Making a bootstrap see the offset charge of a Cooper-pair box with Josephson energy −cos φ + 2 sin 3φ + cos 4φ

An island has H = 4(n − g)² + V in units of e²/2C, with V = −cos φ + 2 sin 3φ + cos 4φ and offset charge g = 0.5. The phase has period 2π, and n = −i d/dφ counts Cooper pairs, with no cut-off. Bound the ground energy E₀.

Bounds, including those on the charging energy, ε and the shift, are rounded outwards (lower ones down, upper ones up). Gaps and percentages come from the printed numbers.

The charging energy is 4n² − 4n + 1. With u = exp(iφ), n − g has the same commutators as n, so squares alone can't prove more than the ground energy at g = 0. But charges are integers, which makes P = n(n − 1) nonnegative.

Subtracting
  1.1n(n − 1)
leaves the charging energy 2.9n² − 2.9n + 1, which is at least 0.275 for all real n. Its offset can only raise the energy, so E₀ ≥ 0.275 + min ε, where ε is the local energy of any exp F under 2.9n² + V. Take
  F = 0.24 cos φ − 0.06 sin 3φ − 0.03 cos 4φ
  ∂F = −0.24 sin φ − 0.18 cos 3φ + 0.12 sin 4φ
  ε = −0.15138 − 0.304 cos φ + 0.06264 sin φ + 0.08352 cos 2φ + 0.12528 sin 2φ + 0.08352 cos 3φ + 0.434 sin 3φ − 0.392 cos 4φ − 0.12528 sin 4φ − 0.08352 cos 5φ − 0.04698 cos 6φ + 0.06264 sin 7φ + 0.02088 cos 8φ
A sum of squares proves ε ≥ −1, so E₀ ≥ −0.725.

Level L imposes ⟨O†O⟩ ≥ 0 on products of up to L of V's exponentials, or up to L − 1 and one charge, and ⟨O†PO⟩ ≥ 0 on products of up to L − 1. The duals are checked exactly. The gap is the distance to the best upper bound, relative to the shift E₀(g) − E₀(0) ≈ 0.585.

L | free moments | lower bound without P | with P | gap | seconds
1 | 24 | −0.36 | −0.09 | 0.83 | 0.02
2 | 74 | −0.1867 | 0.3710 | 0.047 | 0.4
3 | 122 | −0.18659 | 0.39777 | 0.0011 | 3
4 | 170 | −0.18659 | 0.39780 | 0.0011 | 13

A trial state with |n| ≤ 30 gives E₀ ≤ 0.39842. At g = 0, the last bound without P and a similar trial state put E₀(0) in [−0.18659, −0.18658], so the shift lies in [0.58438, 0.58501]. At level 2 the heaviest term with P is about 3.0 O†PO, with O ≈ i − 0.1iu − 0.1iu⁻¹, rounded to tenths and without any smaller terms.

kept at level 2 (selected cases) | lower bound | part of the full gain
no P | −0.1867 | 0%
only ⟨P⟩ ≥ 0 | 0.1484 | 60.1%
everything | 0.3710 | 100%

The last optimum without P has ⟨n⟩ = g and ⟨n(n − 1)⟩ = −0.20, which no integer charge allows.

As the offset varies:

g | E₀, from level 2 and a trial state
0.1 | [−0.15211, −0.15158]
0.2 | [−0.0500, −0.0488]
0.3 | [0.1092, 0.1119]
0.4 | [0.286, 0.298]